Density-matrix bounds for boron trifluoride (BF₃) as its B–F bonds stretch, (8e, 8o)

The model geometry is planar D3h, with these bond lengths in Å: each B–F 1.31. From there B–F1, B–F2 and B–F3 are set to r = 1.1, 1.31, 1.6, 1.9, 2.2, 2.6 and 3.3 Å, the pieces moving rigidly. At each point H is the Coulomb Hamiltonian of 8 electrons in the 8 natural orbitals of a ¹A₁ CASSCF/cc-pVDZ solution, with 12 inner orbitals (6 a₁, 1 a₂, 1 b₁, 4 b₂) kept full. This finite model is defined by its integrals in double precision, and its lower bounds say nothing about the continuum.

Orbitals at 1.31 Å (C2v labels; main atomic weights; outer means beyond the valence shells):
1 (b₁): π(B–F2, B–F3); F2/F3 2p 87%, B 2p 12%
2 (a₁): σ(B–F1); F1 2p 56%, B 2s 17%
3 (a₁): σ(B–F); F2/F3 2p 59%, F1 2p 16%
4 (b₂): σ(B–F2, B–F3); F2/F3 2p 75%, B 2p 17%
5 (a₁): σ*(B–F); B 2s 59%, F2/F3 2p 11%, non-valence 18%
6 (b₂), 7 (a₁): partly outer B p
8 (b₁): π*(B–F); B 2p 63%, F2/F3 2p 10%, non-valence 23%

E(r) is H's lowest singlet eigenvalue, in millihartree (mEh) from −323.200 hartree. The correlation energy will mean its depth below the restricted Hartree–Fock solution of H that is reached from Φ, the closed-shell determinant of these orbitals with most weight in that state. How do the lower bounds hold up along this path, and do MP2 or coupled cluster fall below them?

Energy bounds are rounded outwards (lower ones down, upper ones up), and MP2, CCSD and CCSD(T) energies towards E. The bounds' gaps, and the percentages that follow, come from the printed numbers.

⟨H⟩ is linear in the one- and two-electron density matrices (the moments), so its minimum under conditions that every state obeys is a lower bound, here certified in interval arithmetic. The minimizing moments are called the optimum. With annihilators a, occupations n = a†a and their total N, ⟨B†B⟩ ≥ 0 for any linear combination B of monomials aa (D), a†a† (Q) or a†a (G). For aaa (T1) or a†aa (T2), the three-electron terms cancel in ⟨B†B + BB†⟩ ≥ 0. The moments are spin-invariant, and obey the sum rules ⟨X(N − 8)⟩ = ⟨XS_z⟩ = 0 for X = 1 or a†a.

Full CI gives the trial state Ψ (¹A₁), which is numerically exact, so the gaps below are the lower bounds' own slack.
r | natural occupations | weight of Φ | correlation energy | E ≤
1.1 Å | 1.99 1.99 1.99 1.99 0.01 0.01 0.01 0.01 | 0.99 | 50.1 | 166.261
1.31 Å | 1.99 1.99 1.99 1.99 0.02 0.01 0.01 0.01 | 0.98 | 69.5 | −70.049
1.6 Å | 1.99 1.97 1.96 1.96 0.05 0.03 0.03 0.01 | 0.94 | 105 | 60.165
1.9 Å | 1.99 1.93 1.89 1.88 0.16 0.07 0.07 0.01 | 0.85 | 165 | 270.295
2.2 Å | 2.00 1.88 1.69 1.69 0.45 0.14 0.14 0.03 | 0.66 | 255 | 413.715
2.6 Å | 2.00 1.88 1.38 1.37 0.81 0.25 0.25 0.05 | 0.41 | 393 | 488.69
3.3 Å | 2.00 1.89 1.09 1.09 0.98 0.46 0.44 0.05 | 0.18 | 542 | 519.16

Lower bounds, with each gap as a share of the correlation energy:
r | DQ | DQG | DQG+T1 | DQG+T1+T2
1.1 Å | 51.7 (229%) | 163.22 (6.1%) | 165.605 (1.3%) | 166.234 (0.054%)
1.31 Å | −226.4 (225%) | −73.45 (4.9%) | −70.899 (1.2%) | −70.111 (0.089%)
1.6 Å | −163 (213%) | 54.75 (5.2%) | 58.578 (1.5%) | 59.992 (0.16%)
1.9 Å | −273 (329%) | 258.74 (7.0%) | 266.08 (2.6%) | 269.811 (0.29%)
2.2 Å | −545 (376%) | 389.0 (9.7%) | 401.38 (4.8%) | 411.739 (0.77%)
2.6 Å | −695 (301%) | 460.9 (7.1%) | 471.99 (4.2%) | 485.99 (0.69%)
3.3 Å | −884 (259%) | 501.82 (3.2%) | 507.43 (2.2%) | 516.83 (0.43%)
mean seconds | 0.07 | 0.1 | 0.2 | 1.6

Next is the DQG optimum, uncertified. An eigenvalue is the least value of a condition's mean square over B with coefficients of norm 1 (– if above −10⁻⁵). At 2.6 Å and 3.3 Å another singlet is so close that the optimum may resemble a mixture of states.
r | DQG gap | largest difference from Ψ's occupations | T1 eigenvalue | T2 eigenvalue | gap closed by T1
1.1 Å | 3.041 | 0.0009 | −0.0015 | −0.0022 | 78%
1.31 Å | 3.401 | 0.0012 | −0.0020 | −0.0031 | 75%
1.6 Å | 5.415 | 0.0036 | −0.0041 | −0.0066 | 71%
1.9 Å | 11.555 | 0.018 | −0.013 | −0.020 | 64%
2.2 Å | 24.715 | 0.033 | −0.029 | −0.045 | 50%
2.6 Å | 27.79 | 0.080 | −0.057 | −0.086 | 40%
3.3 Å | 17.34 | 0.10 | −0.076 | −0.13 | 32%

At 1.31 Å, Ψ has the leading weights |22220000⟩ 0.976, |22111100⟩ 0.0037, |12210101⟩ 0.0022 (digits are occupations of that point's natural orbitals, in order). The DQG optimum violates T1, for example on orbitals 1 [π(B–F2, B–F3)], 2 [σ(B–F1)] and 8 [π*(B–F)]. For B = a₈↑a₂↑a₁↑ (braces are anticommutators), {B†, B} = n₁↑n₂↑n₈↑ + (1−n₁↑)(1−n₂↑)(1−n₈↑) = 1 − n₁↑ − n₂↑ − n₈↑ + n₁↑n₂↑ + n₁↑n₈↑ + n₂↑n₈↑ has the mean 0.0002 in Ψ, but −0.0008 in that optimum. Alone, this inequality gives E ≥ −73.41, closing 1.2% of the gap.

That optimum also violates T2, for example on orbitals 1 [π(B–F2, B–F3)], 5 [σ*(B–F)] and 8 [π*(B–F)]. For B = a†₅↓a₈↑a₁↑, {B†, B} = n₁↑(1−n₅↓)n₈↑ + (1−n₁↑)n₅↓(1−n₈↑) = n₅↓ − n₁↑n₅↓ + n₁↑n₈↑ − n₅↓n₈↑ has the mean 0.0002 in Ψ, but −0.0007 in that optimum. Alone, this inequality gives E ≥ −73.41, closing 1.2% of the gap.

At 2.6 Å, where the DQG gap is largest in mEh, Ψ has the leading weights |22220000⟩ 0.413, |22202000⟩ 0.105, |22022000⟩ 0.102. The DQG optimum violates T2, for example on orbitals 2 [B 2s] and 5 [σ*(B–F)]. For B = a†₂↓a₅↑a₂↑, {B†, B} = n₂↑(1−n₂↓)n₅↑ + (1−n₂↑)n₂↓(1−n₅↑) = n₂↓ − n₂↑n₂↓ + n₂↑n₅↑ − n₂↓n₅↑ has the mean 0.006 in Ψ, but −0.015 in that optimum. Alone, this inequality gives E ≥ 461.3, closing 1.4% of the gap.

That optimum also violates T1, for example on orbitals 3 [σ(B–F2, B–F3)], 4 [σ(B–F1)] and 5 [σ*(B–F)]. For B = a₅↓a₄↑a₃↑, {B†, B} = n₃↑n₄↑n₅↓ + (1−n₃↑)(1−n₄↑)(1−n₅↓) = 1 − n₃↑ − n₄↑ − n₅↓ + n₃↑n₄↑ + n₃↑n₅↓ + n₄↑n₅↓ has the mean 0.025 in Ψ, but −0.022 in that optimum. Alone, this inequality gives E ≥ 461.1, closing 0.7% of the gap.

At 3.3 Å, Ψ has the leading weights |22220000⟩ 0.184, |22111100⟩ 0.138, |22102100⟩ 0.086. The DQG optimum violates T2, for example on orbitals 2 [B 2s] and 7 [B 2p]. For B = a†₂↓a₇↓a₂↑, {B†, B} = n₂↑(1−n₂↓)n₇↓ + (1−n₂↑)n₂↓(1−n₇↓) = n₂↓ − n₂↑n₂↓ + n₂↑n₇↓ − n₂↓n₇↓ has the rounded mean 0.000 in Ψ, but −0.013 in that optimum. Alone, this inequality, the better of two tried, gives E ≥ 502.58, closing 4.4% of the gap.

MP2, CCSD (iterated from the CISD amplitudes) and CCSD(T) are floating-point values for the same H, on the restricted Hartree–Fock solution that Φ relaxes to. A value below a lower bound is marked with the first rung that shows it. Unmarked values lie above E.
r | HOMO–LUMO gap (hartree) | MP2 | CCSD | CCSD(T)
1.1 Å | 1.56 | 176.2 | 166.321 | 166.277
1.31 Å | 1.32 | −54.2 | −69.877 | −70.014
1.6 Å | 0.97 | 89.2 | 60.83 | 60.259
1.9 Å | 0.62 | 326.1 | 272.6 | 270.58
2.2 Å | 0.39 | 520.1 | 425.1 | 415.46
2.6 Å | 0.23 | 625.3 | 531.3 | 490.55
3.3 Å | 0.11 | 405.6 < DQG | 645.2 | 448.6 < DQG
MP2 is below this H's exact energy at 3.3 Å, by at least 516.83 − 405.6 = 111.23 mEh (21% of the correlation energy). CCSD(T) is below this H's exact energy at 3.3 Å, by at least 516.83 − 448.6 = 68.23 mEh (13% of the correlation energy).

One point's lower bound and another's upper bound enclose E(3.3 Å) − E(1.31 Å), which the trial energies put at 589.209.
conditions | at least | at most | width over that
DQG | 501.82 − (−70.049) = 571.869 | 519.16 − (−73.45) = 592.61 | 3.5%
DQG+T1 | 507.43 − (−70.049) = 577.479 | 519.16 − (−70.899) = 590.059 | 2.1%
DQG+T1+T2 | 516.83 − (−70.049) = 586.879 | 519.16 − (−70.111) = 589.271 | 0.41%
DQG proves that 1.31 Å is the lowest of these points in this orbital space, whereas DQ cannot rule out 1.6 Å, 1.9 Å, 2.2 Å, 2.6 Å or 3.3 Å.